A Schur complement for the quantum Blume–Capel model on an open chain of three sites

The bonds ⟨ij⟩ are 1–2, 2–3. For spins 1, H = Σ J SᵢᶻSⱼᶻ + Σ D (Sᵢᶻ)² − Σ h Sᵢˣ. Enclose the lowest eigenvalue E₀ for
  (a) J = −2; D = 3; h = 2
  (b) J = −3; D = 3 on site 2 and −1 elsewhere; h = 2 on site 2 and 1 elsewhere
  (c) J = −1; D = 1 on site 2 and 4 elsewhere; h = 1

Bounds, including intermediate ones, are rounded outwards (lower ones down, upper ones up). Percentages come from the rounded numbers as printed.

(a) To avoid roots, write each coefficient as ψ times √2 for every site with Sᶻ = 0. No off-diagonal element is positive, so by Perron–Frobenius some ground state is nonnegative and has every symmetry. Up to the site permutation (1 3), and flipping all spins, the amplitudes (with their weights) are ψ₁ on ↑↑↑ (2), ψ₂ on ↑↑0 (8), ψ₃ on ↑↑↓ (4), ψ₄ on ↑0↑ (4), ψ₅ on ↑00 (16), ψ₆ on ↑0↓ (4), ψ₇ on ↑↓↑ (2), ψ₈ on ↑↓0 (8), ψ₉ on 0↑0 (8), ψ₁₀ on 000 (8). The weight w counts the configurations that share an amplitude, times 2 for each site with Sᶻ = 0. H is symmetric for the squared norm Σ wψ², and ⟨H⟩ = Σ wψ(Hψ)/Σ wψ². On the amplitudes, H acts as
  (Hψ)₁ = 5ψ₁ − 4ψ₂ − 2ψ₄
  (Hψ)₂ = −ψ₁ + 4ψ₂ − ψ₃ − 2ψ₅ − 2ψ₉
  (Hψ)₃ = −2ψ₂ + 9ψ₃ − 2ψ₆ − 2ψ₈
  (Hψ)₄ = −ψ₁ + 6ψ₄ − 4ψ₅ − ψ₇
  (Hψ)₅ = −ψ₂ − ψ₄ + 3ψ₅ − ψ₆ − ψ₈ − 2ψ₁₀
  (Hψ)₆ = −2ψ₃ − 4ψ₅ + 6ψ₆
  (Hψ)₇ = −2ψ₄ + 13ψ₇ − 4ψ₈
  (Hψ)₈ = −ψ₃ − 2ψ₅ − ψ₇ + 8ψ₈ − 2ψ₉
  (Hψ)₉ = −2ψ₂ − 2ψ₈ + 3ψ₉ − 2ψ₁₀
  (Hψ)₁₀ = −4ψ₅ − 2ψ₉

Single out ψ₁₀, which has the lowest diagonal entry. Call its index a, and write Hₐₖ for the coefficient of ψₖ in (Hψ)ₐ. The block Q of the other amplitudes has no positive off-diagonal element. So for any positive vector u, it exceeds the diagonal matrix of the ratios dₖ = (Qu)ₖ/uₖ by a sum of squares. Eliminating those amplitudes then proves H ≥ E, if E is below every dₖ and Σₖ HₐₖHₖₐ/(dₖ − E) ≤ Hₐₐ − E. With u = (1, …, 1) the ratios are −1, −2, 3, 0, −1, 0, 7, 2, −1, and E = −4.05 passes:
  8/(−1 + 4.05) + 4/(−1 + 4.05) ≤ 3.9345 ≤ 4.05.

With u = (9, 13, 6, 10, 19, 10, 4, 8, 19) the ratios are −3, −3, −4/3, −29/10, 16/19, −14/5, 0, −11/4, 15/19, and E = −3.08 passes:
  8/(16/19 + 3.08) + 4/(15/19 + 3.08) ≤ 3.0735 ≤ 3.08.

For an upper bound, ψ = (5, 7, 3, 5, 10, 5, 2, 4, 10, 20) has Hψ = (−13, −20, −5, −17, −31, −16, 0, −13, −32, −60) and ⟨H⟩ = (−130 − 1120 − 60 − 340 − 4960 − 320 − 416 − 2560 − 9600)/(50 + 392 + 36 + 100 + 1600 + 100 + 8 + 128 + 800 + 3200) = −3251/1069 ≤ −3.0411. Second-order perturbation theory, Hₐₐ − Σₖ HₐₖHₖₐ/(Hₖₖ − Hₐₐ), gives −8/3 − 4/3 = −4, provably too low.

Hence −3.08 ≤ E₀ ≤ −3.0411, a gap of 1.3% of the trial energy's depth below the best unsymmetrized configuration (at 0). Numerically (uncertified) E₀ ≈ −3.0441, so the lower bound has 92% of the slack.

(b) Now
  (Hψ)₁ = −5ψ₁ − 2ψ₂ − 2ψ₄
  (Hψ)₂ = −(1/2)ψ₁ − ψ₂ − (1/2)ψ₃ − 2ψ₅ − ψ₉
  (Hψ)₃ = −ψ₂ + ψ₃ − 2ψ₆ − ψ₈
  (Hψ)₄ = −ψ₁ − 2ψ₄ − 2ψ₅ − ψ₇
  (Hψ)₅ = −ψ₂ − (1/2)ψ₄ − ψ₅ − (1/2)ψ₆ − ψ₈ − ψ₁₀
  (Hψ)₆ = −2ψ₃ − 2ψ₅ − 2ψ₆
  (Hψ)₇ = −2ψ₄ + 7ψ₇ − 2ψ₈
  (Hψ)₈ = −(1/2)ψ₃ − 2ψ₅ − (1/2)ψ₇ + 5ψ₈ − ψ₉
  (Hψ)₉ = −ψ₂ − ψ₈ + 3ψ₉ − 2ψ₁₀
  (Hψ)₁₀ = −2ψ₅ − 2ψ₉

Single out ψ₁. With u = (5, 2, 10, 3, 3, 2, 1, 2, 2) the ratios are −14/5, −5, −14/5, −35/6, −16/3, −4, −5, −2, −5, and E = −5.96 passes:
  1/(−14/5 + 5.96) + 2/(−14/5 + 5.96) ≤ 0.9494 ≤ −5 + 5.96 = 0.96.

For an upper bound, ψ = (27, 4, 1, 8, 2, 2, 1, 1, 1, 1) has Hψ = (−159, −23, −8, −48, −13, −10, −11, −1, −4, −6) and ⟨H⟩ = (−8586 − 736 − 32 − 1536 − 416 − 80 − 22 − 8 − 32 − 48)/(1458 + 128 + 4 + 256 + 64 + 16 + 2 + 8 + 8 + 8) = −1437/244 ≤ −5.8893. Second-order perturbation theory gives −5 − 1/4 − 2/3 ≈ −5.917, within the bounds.

Hence −5.96 ≤ E₀ ≤ −5.8893, a gap of 8.0% of the trial energy's depth below the best unsymmetrized configuration (at −5). Numerically E₀ ≈ −5.9060, so the lower bound has 76% of the slack.

(c) Now
  (Hψ)₁ = 7ψ₁ − 2ψ₂ − ψ₄
  (Hψ)₂ = −(1/2)ψ₁ + 4ψ₂ − (1/2)ψ₃ − ψ₅ − ψ₉
  (Hψ)₃ = −ψ₂ + 9ψ₃ − ψ₆ − ψ₈
  (Hψ)₄ = −(1/2)ψ₁ + 8ψ₄ − 2ψ₅ − (1/2)ψ₇
  (Hψ)₅ = −(1/2)ψ₂ − (1/2)ψ₄ + 4ψ₅ − (1/2)ψ₆ − (1/2)ψ₈ − ψ₁₀
  (Hψ)₆ = −ψ₃ − 2ψ₅ + 8ψ₆
  (Hψ)₇ = −ψ₄ + 11ψ₇ − 2ψ₈
  (Hψ)₈ = −(1/2)ψ₃ − ψ₅ − (1/2)ψ₇ + 6ψ₈ − ψ₉
  (Hψ)₉ = −ψ₂ − ψ₈ + ψ₉ − ψ₁₀
  (Hψ)₁₀ = −2ψ₅ − ψ₉

Single out ψ₁₀. With u = (1, …, 1) the ratios are 4, 1, 6, 5, 2, 5, 8, 3, −1, and E = −1.8 passes:
  2/(2 + 1.8) + 1/(−1 + 1.8) ≤ 1.7764 ≤ 1.8.

With u = (1, 3, 1, 1, 3, 1, 1, 2, 8) the ratios are 0, 0, 3, 1, 17/6, 1, 6, 0, 3/8, and E = −1.16 passes:
  2/(17/6 + 1.16) + 1/(3/8 + 1.16) ≤ 1.1524 ≤ 1.16.

For an upper bound, ψ = (1, 4, 1, 1, 5, 1, 1, 3, 14, 22) has Hψ = (−2, −4, 1, −3, −13/2, −3, 4, −2, −15, −24) and ⟨H⟩ = (−4 − 128 + 4 − 12 − 520 − 12 + 8 − 48 − 1680 − 4224)/(2 + 128 + 4 + 4 + 400 + 4 + 2 + 72 + 1568 + 3872) = −827/757 ≤ −1.0924. Second-order perturbation theory gives −1/2 − 1 = −1.5, provably too low.

Hence −1.16 ≤ E₀ ≤ −1.0924, a gap of 6.2% of the trial energy's depth below the best unsymmetrized configuration (at 0). Numerically E₀ ≈ −1.0953, so the lower bound has 96% of the slack.